Four protons and five neutrons in the 0g9/2 shell with a delta force: bounds on the lowest I = 3/2, T = 1/2 level

Four protons and five neutrons occupy one j = 9/2 orbit, a finite basis of 20 states, as in the simplest model of ⁸⁹Ru on a ⁸⁰Zr core. In MeV,
H = −2 n₀ − 1.55 n₁ − 0.48 n₂ − 0.67 n₃ − 0.25 n₄ − 0.55 n₅ − 0.15 n₆ − 0.6 n₇ − 0.08 n₈ − 1.09 n₉,
where n_J counts the pairs of angular momentum J = 0, …, 9 (isospin 1 for even J, 0 for odd). The pair energies are those of an attractive contact force whose spin-triplet strength is 1.5 times its singlet strength, scaled and rounded. Bound E, the lowest of the 55 levels with total spin I = 3/2 and isospin T = 1/2.

Bounds are rounded outwards (lower ones down, upper ones up), and the certificate's collected terms down. Gaps and percentages come from the printed numbers.

⟨H⟩ depends only on the mean n_J ≥ 0, so minimizing it under any conditions that every state obeys bounds E from below. There are 9·8/2 = 36 pairs, so E ≥ 36·(−2) = −72. Written as a sum over pairs, T² fixes Y = n₀ + n₂ + n₄ + n₆ + n₈ at T(T + 1)/2 + 3·9·7/8 = 24. Likewise I² fixes X = 2 n₁ + 6 n₂ + 12 n₃ + 20 n₄ + 30 n₅ + 42 n₆ + 56 n₇ + 72 n₈ + 90 n₉ at I(I + 1) + 9·7·j(j + 1) = 15/4 + 6237/4 = 1563. These sum rules give −48.20, at n₀ = 415/24, n₈ = 161/24 and n₉ = 12.

The square of the rank-k multipole operator (k = 2, …, 9) can't be negative. Recoupled into pairs, it is G_k = 9 + 2 Σ R_k(J) n_J ≥ 0, with R_k(J) = −10(−1)^J{9/2 9/2 J; 9/2 9/2 k} (a 6j symbol). The isovector one (k ≥ 1) is G′_k = 27 + 2 (Σ_(J even) − 3 Σ_(J odd)) R_k(J) n_J ≥ 0. The SO(5) quasi-spin Casimir gives n₀ = [(9 − v)(17 − v)/4 + t(t + 1) − 3/4]/10 at seniority v and reduced isospin t. State counting allows (v, t) = (3, 3/2), (3, 1/2), (5, 3/2), (5, 1/2) and (7, 3/2), with n₀ = 12/5, 21/10, 3/2, 6/5 and 4/5, and two more, down to 0, so n₀ ≤ 12/5.

Of these 18 inequalities the minimum violates ten. Each step imposes the violated one that raises the bound most. Only the closest runners-up are named, and bounds come from the unrounded minima.
1. Imposing n₀ ≤ 12/5 gives E ≥ −26.11, at n₀ = 12/5, n₂ ≈ 16.25, n₈ ≈ 5.35 and n₉ = 12. In its place, G₅ (which was −28) would give −32.78, G₇ (which was −26) would give −35.69 and G₉ (which was −26) would give −36.37.
2. G₃ = 9 − (6006 n₀ + 4550 n₁ + 2093 n₂ − 555 n₃ − 2429 n₄ − 2709 n₅ − 1120 n₆ + 1568 n₇ + 2940 n₈ − 1764 n₉)/3003 is −5.3 there. Imposing G₃ ≥ 0 gives E ≥ −25.63, at n₀ = 12/5, n₂ ≈ 14.27, n₆ ≈ 4.34, n₈ ≈ 2.99 and n₉ = 12. In its place, G₉ (which was −14) would give −25.79, G′₁ (which was −60) would give −25.80 and G′₃ (which was −16) would give −25.92.
3. G′₁ = 27 − (198 n₀ − 570 n₁ + 174 n₂ − 450 n₃ + 118 n₄ − 234 n₅ + 30 n₆ + 78 n₇ − 90 n₈ + 486 n₉)/99 is −60.4 there. Imposing G′₁ ≥ 0 gives E ≥ −24.35, at n₀ = 12/5, n₁ ≈ 4.246, n₂ ≈ 4.700, n₆ ≈ 12.945, n₈ ≈ 3.956 and n₉ ≈ 7.754. In its place, G₉ (which was −11) would give −24.78.
4. G′₂ = 27 + (66 n₀ − 174 n₁ + 43 n₂ − 69 n₃ + n₄ + 57 n₅ − 32 n₆ + 96 n₇ − 12 n₈ − 108 n₉)/33 is −23.8 there. Imposing G′₂ ≥ 0 gives E ≥ −22.88, at n₀ = 12/5, n₁ ≈ 2.82, n₂ ≈ 4.45, n₄ ≈ 7.78, n₅ ≈ 2.09, n₈ ≈ 9.37 and n₉ ≈ 7.09. In its place, G′₉ (which was −4.0) would give −23.40.
5. G₅ = 9 − (858 n₀ + 338 n₁ − 247 n₂ − 387 n₃ − 17 n₄ + 339 n₅ + 104 n₆ − 376 n₇ + 204 n₈ − 36 n₉)/429 is −0.66 there. Imposing G₅ ≥ 0 gives E ≥ −22.84, at n₀ = 12/5, n₁ ≈ 2.98, n₂ ≈ 3.83, n₄ ≈ 8.58, n₅ ≈ 1.49, n₇ ≈ 0.658, n₈ ≈ 9.20 and n₉ ≈ 6.88.
Now all 18 hold. For a certificate, subtract the conditions with rounded multipliers, collect terms, and give all 36 pairs the lowest coefficient:
H ≥ H − 1.161 (12/5 − n₀) − 0.1594 G₃ − 0.07021 G′₁ − 0.09301 G′₂ − 0.06046 G₅ − 0.7443 (Y − 24) − 0.007217 (X − 1563)
≥ 19.9712 − 1.1892 n₀ − 1.1892 n₁ − 1.1892 n₂ − 0.9653 n₃ − 1.1892 n₄ − 1.1892 n₅ − 1.1308 n₆ − 1.1892 n₇ − 1.1892 n₈ − 1.1892 n₉
≥ 19.9712 − 36·1.1892 ≥ −22.84.
Leaving out one group at a time, the linear program falls to −24.78 without the G′_k, to −23.78 without seniority and to −23.14 without the odd-rank G_k, and can spare the even-rank G_k.

Trial states in this sector bound E from above. One of greatest G₂, with n_J ≈ 1.03, 1.16, 5.15, 1.85, 5.18, 2.01, 4.27, 1.94, 8.37, 5.03, gives E ≤ −17.92. The best I = 3/2, T = 1/2 vector in 3,005 determinants (0.4 s), with n_J ≈ 2.19, 1.14, 2.94, 1.01, 3.82, 2.03, 9.48, 3.23, 5.57, 4.60, gives E ≤ −19.12. The best vector's excess of 3.72 MeV over −22.84 comes from the certificate's terms (multiplier times value in the unrounded state), led by 0.09301·13.8 for G′₂ (35%), 0.1594·5.06 for G₃ (22%), 0.0584·9.48 for n₆ (15%), 0.07021·5.87 for G′₁ (11%) and 1.161·0.209 for (12/5 − n₀) (7%).

For O of the form a†a†a† (T1) or a†a†a (T2), the three-body terms of O†O + OO† ≥ 0 cancel, which leaves 49 matrix conditions on the n_J, of size ≤ 10. Step 5 violates 32, above all T2 at rank 7/2 and isospin 1/2. That one implies −23 n₀ − 15 n₁ + 25 n₂ + 94 n₃ − 5 n₄ + 18 n₅ + 12 n₆ + 63 n₇ − 8 n₈ − 29 n₉ ≥ 0, where step 5 has −252, and this cut alone gives −22.32. With all 49, a minimum (uncertified) has n_J ≈ 2.40, 1.98, 3.92, 0.93, 5.25, 1.56, 4.61, 1.82, 7.82, 5.71.
conditions | E ≥ | gap | time
sum rules | −48.20 | 732% | <1 ms
linear program | −22.84 | 94% | 2 ms
+ T1 | −22.23 | 78% | 20 ms
+ T2 | −21.18 | 52% | 70 ms
Gaps to the upper bound are shares of the 3.97 MeV of binding below −15.15, the mean energy of all T = 1/2 states. So −21.18 ≤ E ≤ −19.12 MeV, with the lower bound from the T2 row, whose own certificate isn't printed.

For 9 nucleons and I = 3/2, each isospin has its own value of Y, and so its own two lower bounds and upper bound:
T | levels | linear program | + T1, T2 | E ≤
1/2 | 55 | −22.84 | −21.18 | −19.12
3/2 | 47 | −21.36 | −19.52 | −17.60
5/2 | 15 | −18.70 | −16.68 | −14.91
7/2 | 2 | −13.76 | −12.60 | −10.97
The best trial state has T = 1/2, but these figures don't exclude T = 3/2 as the lowest.